The order of the low levels of LiH₆⁷⁺ (centred hexagon, R = 1.5 bohr)

Two electrons move in the continuum around fixed nuclei: H(1), H(2), H(3), H(4), H(5) and H(6) go round a regular hexagon, at a distance R from Li at its centre, where R = 1.5. In atomic units Ĥ = h₁ + h₂ + 1/r₁₂, with h = −∇²/2 − 3/r_Li − 1/r_H(1) − 1/r_H(2) − 1/r_H(3) − 1/r_H(4) − 1/r_H(5) − 1/r_H(6). Energies omit the nuclear repulsion, 6·1/1.5 + 6·3/1.5 + 6·1/2.598 + 3·1/3 ≈ 19.309. The point group is D6h, with Li at (0, 0, 0) and H(1) at (1.50, 0, 0) and the others placed by symmetry. Levels are numbered 1¹A₁g, 2¹A₁g, … in each sector. How much of their order can be proved?

Bounds are rounded outwards (lower ones down, upper ones up). Gaps come from the printed numbers.

The states of h below −2.1 are counted by the eigenvalues above 1 of its Birman–Schwinger kernel. Expanding that in 1995 Sturmians, with a bound on the rest, shows that eigenvalue number 24 is at most 0.963, so there are only 23: 4×a₁g + 3×e₁u + 3×a₂u + 2×e₂g + e₁g + b₁u + b₂u + e₂u. Gaussian orbitals |i⟩ approximate those, and e₁g + 2×a₁g + e₁u + b₁u + a₂u + e₂g more allow for correlation. Bounds on their residuals prove h ≥ Σ eᵢ|i⟩⟨i| − 2.1(1 − P), where P projects on all 33. These are the main ones used below, with their radius about the centre of charge, their mean inverse distance from each kind of centre (which shows where they sit) and their e:

orbital | √⟨r²⟩ | ⟨1/r_Li⟩ | ⟨1/r_H(1)⟩ | e
1a₁g | 0.578 | 3.00 | 0.67 | −8.506
1e₁u | 1.35 | 0.92 | 0.71 | −5.138
2a₁g | 1.54 | 1.07 | 0.69 | −4.821
1a₂u | 1.30 | 0.99 | 0.58 | −4.431
1e₂g | 1.7 | 0.67 | 0.69 | −3.901
1e₁g | 1.9 | 0.63 | 0.52 | −3.191
3a₁g | 1.8 | 0.69 | 0.51 | −3.173
2e₁u | 2.2 | 0.72 | 0.53 | −3.020
1b₁u | 2.0 | 0.57 | 0.68 | −2.984
4a₁g | 2.7 | 0.64 | 0.44 | −2.683

Without repulsion a configuration has its bare energy, the sum of its e. A state with an electron outside P is only known to lie above −8.506 − 2.1 = −10.606, a ceiling on every bound from these orbitals. Bazley's projection restores part of the repulsion: by Cauchy–Schwarz, 1/r₁₂ is at least the operator that is (Q r₁₂ Q)⁻¹ on a set Q of configurations and 0 elsewhere, so that replacement lowers every level. Here Q holds all 1089 products, and the true Ĥ in the same space gives upper bounds (71 s). Each gap is relative to the level's distance below the one-electron ion at −8.505.

level | leading configuration (uncertified) | its bare energy | lower | upper | gap
1¹A₁g | (1a₁g)² 97% | −8.506 − 8.506 = −17.012 | −15.430 | −15.281 | 2.2%
1³E₁u | 1a₁g 1e₁u 98% | −8.506 − 5.138 = −13.644 | −12.884 | −12.866 | 0.41%
1¹E₁u | 1a₁g 1e₁u 97% | −8.506 − 5.138 = −13.644 | −12.788 | −12.745 | 1.0%
1³A₁g | 1a₁g 2a₁g 99% | −8.506 − 4.821 = −13.327 | −12.635 | −12.619 | 0.39%
2¹A₁g | 1a₁g 2a₁g 94% | −8.506 − 4.821 = −13.327 | −12.470 | −12.391 | 2.0%
1³A₂u | 1a₁g 1a₂u 98% | −8.506 − 4.431 = −12.937 | −12.141 | −12.123 | 0.50%
1¹A₂u | 1a₁g 1a₂u 95% | −8.506 − 4.431 = −12.937 | −12.038 | −11.996 | 1.2%
1³E₂g | 1a₁g 1e₂g 99% | −8.506 − 3.901 = −12.407 | −11.789 | −11.767 | 0.67%
1¹E₂g | 1a₁g 1e₂g 98% | −8.506 − 3.901 = −12.407 | −11.782 | −11.756 | 0.80%
1³E₁g | 1a₁g 1e₁g 99% | −8.506 − 3.191 = −11.697 | −11.121 | −11.098 | 0.89%
1¹E₁g | 1a₁g 1e₁g 98% | −8.506 − 3.191 = −11.697 | −11.116 | −11.091 | 0.97%
2³A₁g | 1a₁g 3a₁g 99% | −8.506 − 3.173 = −11.679 | −11.095 | −11.058 | 1.4%
3¹A₁g | 1a₁g 3a₁g 96% | −8.506 − 3.173 = −11.679 | −11.081 | −11.033 | 1.9%
2³E₁u | 1a₁g 2e₁u 97% | −8.506 − 3.020 = −11.526 | −10.959 | −10.917 | 1.7%
1³B₁u | 1a₁g 1b₁u over 99% | −8.506 − 2.984 = −11.490 | −10.956 | −10.934 | 0.91%
1¹B₁u | 1a₁g 1b₁u over 99% | −8.506 − 2.984 = −11.490 | −10.954 | −10.932 | 0.91%
2¹E₁u | 1a₁g 2e₁u 94% | −8.506 − 3.020 = −11.526 | −10.905 | −10.820 | 3.7%
3³A₁g | 1a₁g 4a₁g 98% | −8.506 − 2.683 = −11.189 | −10.731 | −10.697 | 1.6%

The same calculation puts every other level at −10.680 or above, so exactly 5·1 + 4·2 + 5·3 + 4·6 = 52 states lie lower, counting each level's spin and spatial degeneracy. The proved order is 1¹A₁g < 1³E₁u < 1¹E₁u < 1³A₁g < 2¹A₁g < 1³A₂u < 1¹A₂u < {1³E₂g, 1¹E₂g} < {1³E₁g, 1¹E₁g, 2³A₁g, 3¹A₁g} < {2³E₁u, 1³B₁u, 1¹B₁u} < 2¹E₁u < 3³A₁g, with chains of overlapping enclosures in braces. Within braces, 1³E₁g lies below 2³A₁g and 3¹A₁g; 1¹E₁g lies below 3¹A₁g. Repulsion puts 1¹B₁u below 2¹E₁u, although 1a₁g 1b₁u starts 0.036 above 1a₁g 2e₁u.

Separate Temple–Lehmann bounds with correlated Gaussians narrow 1¹A₁g to [−15.292666, −15.292526], 1³E₁u to [−12.868758, −12.867815], 1¹E₁u to [−12.75175, −12.75049] and 2¹A₁g to [−12.4094, −12.4018].

Where one configuration makes up at least half of both a triplet and a singlet of the same symmetry, the best of these enclosures test Hund's rule. The means are those of the pure configuration in each spin:

configuration | levels | ⟨r₁₂⟩ | ⟨1/r₁₂⟩ | singlet − triplet | lower level
1a₁g 1e₁u | 1³E₁u, 1¹E₁u | 1.44, 1.30 | 0.805, 0.969 | [0.116065, 0.118268] | triplet
1a₁g 2a₁g | 1³A₁g, 2¹A₁g | 1.56, 1.51 | 0.724, 0.966 | [0.2096, 0.2332] | triplet
1a₁g 1a₂u | 1³A₂u, 1¹A₂u | 1.38, 1.25 | 0.850, 1.03 | [0.085, 0.145] | triplet
1a₁g 1e₂g | 1³E₂g, 1¹E₂g | 1.72, 1.72 | 0.653, 0.674 | [−0.015, 0.033] | undecided
1a₁g 1e₁g | 1³E₁g, 1¹E₁g | 1.86, 1.85 | 0.616, 0.632 | [−0.018, 0.030] | undecided
1a₁g 3a₁g | 2³A₁g, 3¹A₁g | 1.82, 1.81 | 0.632, 0.673 | [−0.023, 0.062] | undecided
1a₁g 2e₁u | 2³E₁u, 2¹E₁u | 2.08, 2.04 | 0.624, 0.740 | [0.012, 0.139] | triplet
1a₁g 1b₁u | 1³B₁u, 1¹B₁u | 1.97, 1.97 | 0.563, 0.568 | [−0.020, 0.024] | undecided